Choosing operators to bound an observable: 5 electrons in 4 orbitals of H₃C···Cl···CN with Cl 2.47 Å from C2 and 2.01 Å from C6

The reacting complex H₃C···Cl···CN, with Cl 2.47 Å from C2 and 2.01 Å from C6, in a straight line. We keep 5 electrons in 4 atom-centred combinations of ROHF/6-31G orbitals of the doublet, and freeze the other 34. They are 1 = p(Cl→C6), 2 = sp(C6→Cl), 3 = px(Cl), 4 = sp(C2).

Let a_p and b_p remove an up and a down electron from orbital p, and E_pq = a_p†a_q + b_p†b_q. Then H = Σ h_pq E_pq + ½ Σ (pq|rs) (E_pq E_rs − δ_qr E_ps) is defined by these rounded integrals, with h_pq = h_qp and (pq|rs) = (qp|rs) = (rs|pq). Any others are set to zero. That can drop small repulsion integrals, apart from their mean field, which we add to h. With that and the rounding, this H is only a model of the active space. Energies are in millihartree.
h11 = −2160, h22 = −1839, h33 = −2042, h44 = −1248, h12 = −216, h14 = 78, h24 = −14
(11|11) = 593, (11|22) = 364, (11|33) = 496, (11|44) = 243, (22|22) = 745, (22|33) = 295, (22|44) = 143, (33|33) = 532, (33|44) = 233, (44|44) = 601
(12|12) = 8, (13|13) = 36, (14|14) = 3, (23|23) = 2, (34|34) = 2
(11|14) = 9, (22|12) = 11, (22|14) = 7, (22|24) = −7, (33|12) = −6, (33|14) = 7, (44|12) = −12, (44|14) = 2, (44|24) = −9

E₀ is the lowest energy of this finite-basis H for 5 electrons with total spin 1/2. ⟨H⟩ is linear in the moments γ_pq = ⟨E_pq⟩ and Γ(pq|rs) = ⟨E_pq E_rs⟩ − δ_qr γ_ps, the spin-free one- and two-electron reduced density matrices (RDMs). As H is real, we can take the state to be real, with γ_pq = γ_qp and Γ(pq|rs) = Γ(rs|pq) = Γ(qp|sr). Minimizing ⟨H⟩ over all values of the moments that meet a chosen set of necessary conditions is a semidefinite program, and gives a lower bound (the variational 2-RDM method, or bootstrap).

Our operators are the excitations E_pq, the triplet excitations M_pq = √6 b_p†a_q, the singlet pairs S_pq = b_q a_p + b_p a_q, the triplet pairs T_pq = √6 a_q a_p, the hole pairs S† and T†, and c_p = √2 a_p and c†. The square roots only clear fractions. Averaging a state over all directions of its spin leaves γ and Γ unchanged, so we always do so, for trial states too. Then γ and Γ determine the averages of our operators' products. Normal ordering gives
⟨E_pq†E_rs⟩ = δ_pr γ_qs + Γ(qp|rs)
⟨M_pq†M_rs⟩ = 3δ_pr γ_qs − Γ(qp|rs) − 2Γ(qs|rp)

The N-representability conditions that we impose are:
- Sum rules, two for the number of electrons and one for the total spin: Σ γ_pp = 5, Σ_r Γ(pq|rr) = 4γ_pq and Σ Γ(pq|qp) = −4.
- Box bounds: 0 ≤ γ_pp ≤ 2, 0 ≤ Γ(pp|qq) ≤ 4, and any other γ is within ±1 and Γ within ±2.
- ⟨A†A⟩ ≥ 0 for each single operator A above.
- The square O†O has ⟨O†O⟩ ≥ 0 for every real combination O of the operators in a chosen basis, so that their moment matrix ⟨A†B⟩ is positive semidefinite. It has a block for each type of operator, and the constant 1 counts as type E. Complete blocks give the P (S, T), Q (S†, T†) and G (E, M) conditions.

This H is small enough to diagonalize, so we do that first. To make a trial state, we take the main kets of the exact lowest state, and optimize and round their amplitudes. This trial state, which we don't normalize, gives an upper bound. In its kets, pq creates the singlet pair a_p†b_q† + a_q†b_p†, pp creates a_p†b_p†, and a lone p creates a_p†.
ψ = 100|12 33 4⟩ + 86|22 33 4⟩ + 71|11 33 4⟩ + 43|11 33 2⟩ − 33|22 33 1⟩ − 14|14 33 2⟩ + 13|33 44 2⟩ + 7|33 44 1⟩ − 5|11 22 4⟩
Its energy is U ≈ −6407.049, and its correlation energy, counted from the determinant of its most occupied natural orbitals, is 25. The orbitals hold 0.98, 1.09, 2.00 and 0.93 electrons. By the gap we mean U minus the lower bound, and by a gain or loss a rise or fall of the lower bound. We also solve with complete blocks beforehand, and use that bound and E₀ to judge our progress and decide when to stop.

We want to bound X = γ44 − Γ(44|44) in the lowest state with this number and spin. It is the probability that orbital 4 holds exactly one electron, and is 0.919 in ψ. That lowest state has ⟨H⟩ ≤ U, so we add that to the conditions, and find the least and the greatest X that they allow. We start from 32 operators, and drop 9 that add little to the energy's bound. That gives this basis:
Complete blocks: S†, T†
Block S: all but S13, S23 and S34

We first find the interval that complete blocks allow, so that we can stop if ours gets nearly as narrow. At each step we look for single operators or groups of up to three that would rule out the solution at either end, and shortlist them by cheap estimates that use ψ. We try each candidate by solving for both ends again, and keep the one that narrows the interval most per operator. Those that we show or work through are picked afterwards: the winner, the best for each end and for the energy, and a sample that favours the better ones. We give each with the lowest eigenvalue that its block would have at each end's solution, and with what it would gain for the energy's own lower bound. The ends are rounded outwards, and their rises and falls follow from the rounded ends. Choices are made before rounding, and ties or very near ties are broken arbitrarily. Gains, losses and computed bounds follow from the rounded gaps, so a very small gain or loss shows as zero. Moments, matrix entries, weights and other diagnostics are each rounded from unrounded values, so they can disagree in the last digits, or show as zero when small. Numbers are computed in floating point unless they are called proved. Proved bounds are also rounded outwards, and the proof rounds U up. By the minimizer we mean the optimal moments, taken near their analytic centre if they aren't unique.

Step 1. Now 0.8479 ≤ X ≤ 0.9663, and the gap is 4.26. We try 13 candidates, and show 5.
The solution with the greatest X has Γ(34|43) = −0.97 (−0.93 in ψ; coefficient 2 in ⟨H⟩, counting every term with this moment) and Γ(13|34) = 0.18 (0.27 in ψ; coefficient 0 in ⟨H⟩). For A = E34, B = E31 and C = E32,
⟨A†A⟩ = γ44 + Γ(34|43) = 0
⟨A†B⟩ = γ14 + Γ(13|34) = −0.0020, ⟨B†B⟩ = γ11 + Γ(13|31) = 0.025
⟨A†C⟩ = γ24 + Γ(23|34) = −0.0020, ⟨B†C⟩ = γ12 + Γ(13|32) = 0.000, ⟨C†C⟩ = γ22 + Γ(23|32) = 0.025
So O = A + 0.1B + 0.1C has ⟨O†O⟩ = −0.00030, against 0.00067 in ψ.
add | eigenvalue at the least X | at the greatest | rise of the least X | fall of the greatest | gain for the energy
E23, E34 | −0.00016 | −0.000042 | 0.0001 | 0.0000 | 0.01
E31, E32, E34 | −0.0026 | −0.00031 | 0.0008 | 0.0000 | 0.03
M11, M12 | 0.16 | −0.0016 | 0.0000 | 0.0000 | 0.00
M11, M21 | 0.017 | −0.046 | 0.0000 | 0.0041 | 0.20
M12, M22, M42 | −0.068 | −0.074 | 0.0151 | 0.0082 | 1.47
We keep M12, M22 and M42.

Step 2. Now 0.8630 ≤ X ≤ 0.9581, and the gap is 2.787. We try 12 candidates, and show 6.
The solution with the least X has Γ(23|32) = −1.1070 (−1.087 in ψ; coefficient 2 in ⟨H⟩), γ22 = 1.1070, γ33 = 2.00, Γ(13|23) = 0.040, Γ(13|31) = −1.02, Γ(13|32) = −0.87 and Γ(23|23) = −0.025. For O = E32 − 0.1 E13 − 0.08 E23,
⟨O†O⟩ = [γ22 + Γ(23|32)] + 0.01[γ33 + Γ(13|31)] + 0.0064[γ33 + Γ(23|32)] − 0.2Γ(13|23) − 0.16Γ(23|23) + 0.016Γ(13|32) = 0.0000 + 0.0098 + 0.0057 − 0.0080 + 0.0040 − 0.0139 = −0.0024, against 0.00023 in ψ.
add | at the least | at the greatest | rise | fall | energy
E13, E23, E32 | −0.0024 | −0.0010 | 0.0013 | 0.0003 | 0.083
M11 | −0.000014 | −0.000003 | 0.0000 | 0.0000 | 0.001
M11, M21, M44 | −0.010 | −0.018 | 0.0106 | 0.0096 | 1.150
M21 | −0.000059 | −0.000060 | 0.0001 | 0.0001 | 0.005
M21, M24, M41 | −0.0084 | −0.0079 | 0.0065 | 0.0031 | 0.567
M44 | −0.0059 | −0.0092 | 0.0056 | 0.0052 | 0.642
We keep M44, which flips the spin in sp(C2).

Step 3. Now 0.8686 ≤ X ≤ 0.9529, and the gap is 2.145. We try 11 candidates, and show 7.
add | at the least | at the greatest | rise | fall | energy
M11, M21 | −0.0052 | −0.0093 | 0.0050 | 0.0044 | 0.508
M11, M21, M24 | −0.010 | −0.012 | 0.0083 | 0.0050 | 0.661
M14 | −0.00030 | −0.00070 | 0.0002 | 0.0003 | 0.030
M14, M21 | −0.0037 | −0.0066 | 0.0016 | 0.0017 | 0.188
M21 | 0 | −0.000004 | 0.0000 | 0.0000 | 0.000
M21, M24 | −0.0076 | −0.0082 | 0.0054 | 0.0034 | 0.453
M24 | −0.00025 | −0.00049 | 0.0002 | 0.0003 | 0.029
We keep M11 and M21.

Step 4. Now 0.8736 ≤ X ≤ 0.9485, and the gap is 1.637. We try 9 candidates, and show 7.
The solution with the least X has Γ(23|32) = −1.107 (−1.087 in ψ; coefficient 2 in ⟨H⟩). For A = E32 and B = E13,
⟨A†A⟩ = γ22 + Γ(23|32) = 0
⟨A†B⟩ = Γ(13|23) = 0.045, ⟨B†B⟩ = γ33 + Γ(13|31) = 0.99
So O = A − 0.05B has ⟨O†O⟩ = −0.0020, against 0.0011 in ψ.
add | at the least | at the greatest | rise | fall | energy
E13, E23, E32 | −0.0029 | −0.0036 | 0.0011 | 0.0007 | 0.082
E13, E32 | −0.0020 | −0.0024 | 0.0008 | 0.0004 | 0.057
E23, E32 | −0.00091 | −0.0012 | 0.0004 | 0.0002 | 0.027
M14 | −0.0024 | −0.0039 | 0.0011 | 0.0009 | 0.088
M14, M24 | −0.0054 | −0.0039 | 0.0040 | 0.0017 | 0.211
M24 | −0.0034 | −0.0010 | 0.0033 | 0.0006 | 0.153
M33 | −0.00036 | −0.0012 | 0.0002 | 0.0003 | 0.027
We keep M24, which moves an electron from sp(C2) to sp(C6→Cl) and flips its spin.

Step 5. Now 0.8769 ≤ X ≤ 0.9479, and the gap is 1.484. We try 8 candidates.
The solution with the least X has Γ(23|32) = −1.107 (−1.087 in ψ; coefficient 2 in ⟨H⟩). For A = E32 and B = E13,
⟨A†A⟩ = γ22 + Γ(23|32) = 0
⟨A†B⟩ = Γ(13|23) = 0.044, ⟨B†B⟩ = γ33 + Γ(13|31) = 0.99
So O = A − 0.04B has ⟨O†O⟩ = −0.0019, against 0.00071 in ψ.
add | at the least | at the greatest | rise | fall | energy
E13, E23, E32 | −0.0028 | −0.0034 | 0.0013 | 0.0009 | 0.094
E13, E31, E32 | −0.0027 | −0.0032 | 0.0011 | 0.0008 | 0.080
E13, E32 | −0.0019 | −0.0023 | 0.0009 | 0.0006 | 0.065
E23, E32 | −0.00088 | −0.0011 | 0.0004 | 0.0003 | 0.032
M14 | −0.0020 | −0.0028 | 0.0007 | 0.0011 | 0.058
M14, M41 | −0.0021 | −0.0053 | 0.0008 | 0.0015 | 0.107
M33 | −0.00042 | −0.0013 | 0.0004 | 0.0004 | 0.036
M41 | −0.00017 | −0.00062 | 0.0001 | 0.0000 | 0.000
We keep M14, which moves an electron from sp(C2) to p(Cl→C6) and flips its spin.

Step 6. Now 0.8776 ≤ X ≤ 0.9468, and the gap is 1.426. We try 7 candidates.
The solution with the least X has Γ(23|32) = −1.106 (−1.087 in ψ; coefficient 2 in ⟨H⟩). For A = E32 and B = E43,
⟨A†A⟩ = γ22 + Γ(23|32) = 0
⟨A†B⟩ = Γ(23|43) = 0.016, ⟨B†B⟩ = γ33 + Γ(34|43) = 1.11
So O = A − 0.01B has ⟨O†O⟩ = −0.00021, against 0.0013 in ψ.
add | at the least | at the greatest | rise | fall | energy
E13, E32 | −0.0021 | −0.0020 | 0.0009 | 0.0003 | 0.051
E23, E32 | −0.0010 | −0.0010 | 0.0004 | 0.0001 | 0.023
E32, E34 | −0.00024 | −0.00013 | 0.0000 | 0.0000 | 0.004
E32, E43 | −0.00023 | −0.00011 | 0.0001 | 0.0000 | 0.004
M13, M23, M32 | −0.0011 | −0.0019 | 0.0001 | 0.0003 | 0.014
M33 | −0.0012 | −0.0015 | 0.0005 | 0.0002 | 0.029
M41 | −0.00086 | −0.0019 | 0.0001 | 0.0004 | 0.049
We keep M33, which flips the spin in px(Cl).

Step 7. Now 0.8781 ≤ X ≤ 0.9466, and the gap is 1.397. We try 6 candidates, and show 5.
The solution with the least X has Γ(13|32) = −0.873 (−0.905 in ψ; coefficient 0 in ⟨H⟩) and Γ(23|32) = −1.106 (−1.087 in ψ; coefficient 2 in ⟨H⟩). For A = E32, B = E31 and C = E13,
⟨A†A⟩ = γ22 + Γ(23|32) = 0
⟨A†B⟩ = γ12 + Γ(13|32) = 0.0012, ⟨B†B⟩ = γ11 + Γ(13|31) = 0.007
⟨A†C⟩ = Γ(13|23) = 0.042, ⟨B†C⟩ = Γ(13|13) = −0.03, ⟨C†C⟩ = γ33 + Γ(13|31) = 0.99
So O = A − 0.3B − 0.05C has ⟨O†O⟩ = −0.0027, against 0.00052 in ψ.
add | at the least | at the greatest | rise | fall | energy
E13, E23, E32 | −0.0026 | −0.0021 | 0.0009 | 0.0004 | 0.061
E13, E31, E32 | −0.0026 | −0.0020 | 0.0006 | 0.0002 | 0.036
E13, E32 | −0.0018 | −0.0012 | 0.0004 | 0.0001 | 0.023
M13, M23, M32 | −0.00085 | −0.0022 | 0.0000 | 0.0001 | 0.011
M41 | −0.00022 | −0.0023 | 0.0000 | 0.0005 | 0.046
We keep M41, which moves an electron from p(Cl→C6) to sp(C2) and flips its spin.

Step 8. Now 0.8781 ≤ X ≤ 0.9461, and the gap is 1.351. We try 9 candidates, and show 8.
The solution with the least X has Γ(23|32) = −1.1057 (−1.087 in ψ; coefficient 2 in ⟨H⟩), γ22 = 1.1057, γ33 = 1.99, Γ(13|23) = 0.042, Γ(13|31) = −1.00, Γ(13|32) = −0.87 and Γ(23|23) = −0.027. For O = E32 − 0.1 E13 − 0.08 E23,
⟨O†O⟩ = [γ22 + Γ(23|32)] + 0.01[γ33 + Γ(13|31)] + 0.0064[γ33 + Γ(23|32)] − 0.2Γ(13|23) − 0.16Γ(23|23) + 0.016Γ(13|32) = 0.0000 + 0.0099 + 0.0057 − 0.0084 + 0.0043 − 0.0139 = −0.0024, against 0.00023 in ψ.
add | at the least | at the greatest | rise | fall | energy
E13, E23, E32 | −0.0026 | −0.0019 | 0.0010 | 0.0006 | 0.057
E13, E31, E32 | −0.0025 | −0.0017 | 0.0006 | 0.0003 | 0.033
E13, E32 | −0.0018 | −0.00093 | 0.0005 | 0.0002 | 0.025
E23, E32 | −0.00081 | 0.0001 | 0.0001 | 0.0000 | 0.004
E31, E32 | −0.00017 | 0.0009 | 0.0000 | 0.0000 | 0.000
E32, E34 | −0.00012 | 0.0009 | 0.0000 | 0.0000 | 0.000
M13, M23, M32 | −0.00083 | −0.0029 | 0.0001 | 0.0004 | 0.015
M13, M32, M34 | 0 | −0.00022 | 0.0000 | 0.0000 | 0.000
We keep E13, E23 and E32.

Step 9. Now 0.8791 ≤ X ≤ 0.9455, and the gap is 1.294. We try 6 candidates.
The solution with the greatest X has γ22 = 1.083 (1.088 in ψ) and Γ(23|32) = −1.080 (−1.087 in ψ; coefficient 2 in ⟨H⟩). For A = M32 and B = M13,
⟨A†A⟩ = 3γ22 − 2Γ(22|33) − Γ(23|32) = 0.0033
⟨A†B⟩ = −3Γ(13|23) = −0.123, ⟨B†B⟩ = 3γ33 − 2Γ(11|33) − Γ(13|31) = 3.10
So O = A + 0.04B has ⟨O†O⟩ = −0.0016, against 0.0021 in ψ.
add | at the least | at the greatest | rise | fall | energy
E31 | −0.00010 | −0.000002 | 0.0000 | 0.0000 | 0.000
E34 | −0.00039 | −0.00010 | 0.0001 | 0.0000 | 0.004
E43 | −0.00023 | −0.00012 | 0.0001 | 0.0000 | 0.007
M13, M23, M32 | −0.0030 | −0.0041 | 0.0005 | 0.0009 | 0.065
M13, M32 | −0.00074 | −0.0016 | 0.0000 | 0.0003 | 0.020
M13, M32, M34 | −0.0013 | −0.0018 | 0.0002 | 0.0004 | 0.033
We keep M13, M23 and M32.

Step 10. Now 0.8796 ≤ X ≤ 0.9446, and the gap is 1.229. We try 8 candidates, and show 6.
The solution with the least X has Γ(22|33) = 2.207 (2.174 in ψ). For A = M32, B = M13, C = M23 and D = M43,
⟨A†A⟩ = 3γ22 − 2Γ(22|33) − Γ(23|32) = 0.00559
⟨A†B⟩ = −3Γ(13|23) = −0.1054, ⟨B†B⟩ = 3γ33 − 2Γ(11|33) − Γ(13|31) = 2.977
⟨A†C⟩ = −3Γ(23|23) = 0.0670, ⟨B†C⟩ = −2Γ(12|33) − Γ(13|32) = −2.622, ⟨C†C⟩ = 3γ33 − 2Γ(22|33) − Γ(23|32) = 2.666
⟨A†D⟩ = −3Γ(23|43) = −0.0391, ⟨B†D⟩ = −Γ(13|34) − 2Γ(14|33) = 1.014, ⟨C†D⟩ = −Γ(23|34) − 2Γ(24|33) = −0.377, ⟨D†D⟩ = 3γ33 − 2Γ(33|44) − Γ(34|43) = 3.31
So O = A + 0.12B + 0.09C − 0.02D has ⟨O†O⟩ = −0.00044, against 0.00057 in ψ.
add | at the least | at the greatest | rise | fall | energy
E31 | −0.00073 | −0.0012 | 0.0003 | 0.0001 | 0.014
E34 | −0.0012 | −0.00065 | 0.0005 | 0.0002 | 0.023
M31 | −0.00059 | −0.0012 | 0.0001 | 0.0001 | 0.013
M31, M34, M43 | −0.0020 | −0.0019 | 0.0006 | 0.0003 | 0.032
M34 | −0.0011 | −0.00062 | 0.0003 | 0.0001 | 0.015
M43 | −0.00051 | −0.00020 | 0.0001 | 0.0001 | 0.007
We keep E34, which moves an electron from sp(C2) to px(Cl).

Step 11. Now 0.8801 ≤ X ≤ 0.9444, and the gap is 1.206. We try 9 candidates, and show 8.
The solution with the least X has Γ(22|33) = 2.206 (2.174 in ψ) and γ24 = 0.127 (0.107 in ψ; coefficient −28 in ⟨H⟩). For A = M32, B = M34, C = M13 and D = M23,
⟨A†A⟩ = 3γ22 − 2Γ(22|33) − Γ(23|32) = 0.00530
⟨A†B⟩ = 3γ24 − Γ(23|34) − 2Γ(24|33) = 0.0032, ⟨B†B⟩ = 3γ44 − 2Γ(33|44) − Γ(34|43) = 0.022
⟨A†C⟩ = −3Γ(13|23) = −0.1026, ⟨B†C⟩ = −3Γ(13|43) = 0.041, ⟨C†C⟩ = 3γ33 − 2Γ(11|33) − Γ(13|31) = 2.978
⟨A†D⟩ = −3Γ(23|23) = 0.0654, ⟨B†D⟩ = −3Γ(23|43) = −0.038, ⟨C†D⟩ = −2Γ(12|33) − Γ(13|32) = −2.624, ⟨D†D⟩ = 3γ33 − 2Γ(22|33) − Γ(23|32) = 2.67
So O = A − 0.2B + 0.1C + 0.07D has ⟨O†O⟩ = −0.00091, against 0.0010 in ψ.
add | at the least | at the greatest | rise | fall | energy
E31 | −0.00044 | −0.00031 | 0.0001 | 0.0000 | 0.002
M34 | −0.00088 | −0.00035 | 0.0002 | 0.0000 | 0.009
E43 | −0.00015 | −0.000073 | 0.0002 | 0.0000 | 0.006
M31 | −0.00052 | −0.00049 | 0.0001 | 0.0000 | 0.004
M31, M34 | −0.0015 | −0.00092 | 0.0003 | 0.0001 | 0.012
M31, M43 | −0.00079 | −0.00057 | 0.0003 | 0.0000 | 0.010
M34, M43 | −0.0013 | −0.00056 | 0.0004 | 0.0001 | 0.018
M43 | −0.00049 | −0.00022 | 0.0002 | 0.0000 | 0.008
We keep M34, which moves an electron from sp(C2) to px(Cl) and flips its spin.

We have added 18 operators. We stop here, because our limited search finds no candidate that gains much per operator, though a wider one might. A greedy search for the energy's bound, in which we allow larger groups, would have added E11, E14, E22, E24, E41, E44, M11, M12, M14, M21, M22, M24, M33, M41, M42 and M44 instead. It takes two more steps, which we undo because they gain less per operator than this search's threshold for a last step, about 1.5% of the gap. For X the threshold was 0.4% of the interval's width, so the comparison isn't on equal terms.
basis | least X | greatest X | energy's gap
chosen for X | 0.880 | 0.945 | 1.197
chosen for the energy | 0.887 | 0.942 | 0.849
complete | 0.889 | 0.940 | 0.753

For a proof, we bound H + fX from below with our basis, where 1/|f| is about the multiplier of the energy condition at each end. The certificates, rounded to rational numbers and verified in exact arithmetic, prove that in every state with this number and spin:
⟨H⟩ + 64X ≥ −6350.71, so ⟨H⟩ ≤ −6407.04 gives X ≥ 0.880.
⟨H⟩ − 91X ≥ −6492.99, so ⟨H⟩ ≤ −6407.04 gives X ≤ 0.945.
So we have proved 0.880 ≤ X ≤ 0.945 in the lowest state of this H with this number and spin. The exact state from our earlier diagonalization has X ≈ 0.918.